Frustrating spins 1/2 on an 8-site fragment of the triangular lattice

All 8 sites have spin s = 1/2. H = Σ J Sᵢ·Sⱼ over 10 bonds:
J = 1 on 1–4, 2–3, 2–4, 3–5, 4–6, 4–7, 5–8, 7–8
J = x on 1–2, 6–7
As x rises from 0, bound the first point x* at which the ground state's total spin changes.

Bounds are rounded outwards (lower ones down, upper ones up), and the intercepts and slopes of the states' lines are rounded up. Percentages come from the printed bounds.

Write H = A + xB. For x ≤ 0, Lieb–Mattis applies to the sublattices {1,2,5,6,7} and {3,4,8}, of spins 5×1/2 = 5/2 and 3×1/2 = 3/2, so S = 1. Let E be the lowest energy with S = 1, and F that of the other 4 sectors. Certified diagonalization (<0.1 s) gives, at x = 0:
S | multiplets | energy ≥ | slope ⟨B⟩ ≤
0 | 14 | −2.829 | −0.286
1 | 28 | −3.288 | 0.386
2 | 20 | −2.360 | 0.468
3 | 7 | −0.596 | 0.491
4 | 1 | 1.999 | 0.501

Split B into solvable pieces:
  S₁·S₂ ≥ −(1/2)×(1/2 + 1) = −0.75; likewise S₆·S₇
So B ≥ −2×0.75 = −1.5. By Weyl, F ≥ −2.829 − 1.5x while E's state at x = 0 gives E ≤ −3.287 + 0.386x, so x* ≥ 0.458/1.886 ≥ 0.242.

E and F are concave, so they lie above their chords and below their states' lines ⟨A⟩ + x⟨B⟩. The spin holds while one of E's lines is under F's chords, and has changed once one of F's lines is under E's chords. A coarse scan first finds the spin changed at x = 1, so start there.
x = 1: E ≥ −3.031 with line −3.05 + 0.021x, and F ≥ −3.328 (S = 0) with line −2.615 − 0.711x.
  −3.287 + 0.386x minus F's chord is −0.458 at 0 and 0.427 at 1, so x* ≥ 1×0.458/0.885 ≥ 0.51.
  −2.615 − 0.711x minus E's chord is 0.673 at 0 and −0.295 at 1, so x* ≤ 1×0.673/0.968 ≤ 0.70.
x = 0.6: E ≥ −3.091 with line −3.238 + 0.248x, and F ≥ −3.079 (S = 0) with line −2.756 − 0.537x.
  [0, 0.6] is safe: at worst, at 0.6, −3.089 < −3.079.
  −3.238 + 0.248x minus F's chord is −0.0102 at 0.6 and 0.338 at 1, so x* ≥ 0.6 + 0.4×0.0102/0.3482 ≥ 0.6117.
  −2.756 − 0.537x minus E's chord is 0.0128 at 0.6 and −0.262 at 1, so x* ≤ 0.6 + 0.4×0.0128/0.2748 ≤ 0.6187.
x = 0.622: E ≥ −3.0851 with line −3.2336 + 0.2389x, and F ≥ −3.0909 (S = 0) with line −2.7514 − 0.5456x.
  −3.2336 + 0.2389x minus F's chord is −0.01126 at 0.6 and 0.0058958 at 0.622, so x* ≥ 0.6 + 0.022×0.01126/0.0171558 ≥ 0.6144.
  −2.7514 − 0.5456x minus E's chord is 0.01224 at 0.6 and −0.0056632 at 0.622, so x* ≤ 0.6 + 0.022×0.01224/0.0179032 ≤ 0.6151.

So 0.6144 ≤ x* ≤ 0.6151. The width is 0.11% of the lower end, and Weyl's bound reached 39% of that end. To first order in x, S = 0 would cross at (−2.829 + 3.288)/(0.386 + 0.286) ≈ 0.683. Classical spins start to cant near 0.500. Further diagonalization finds a ground state with S = 0 at x = 0.617, 1, 1.5, 2, 3, 5 and 10.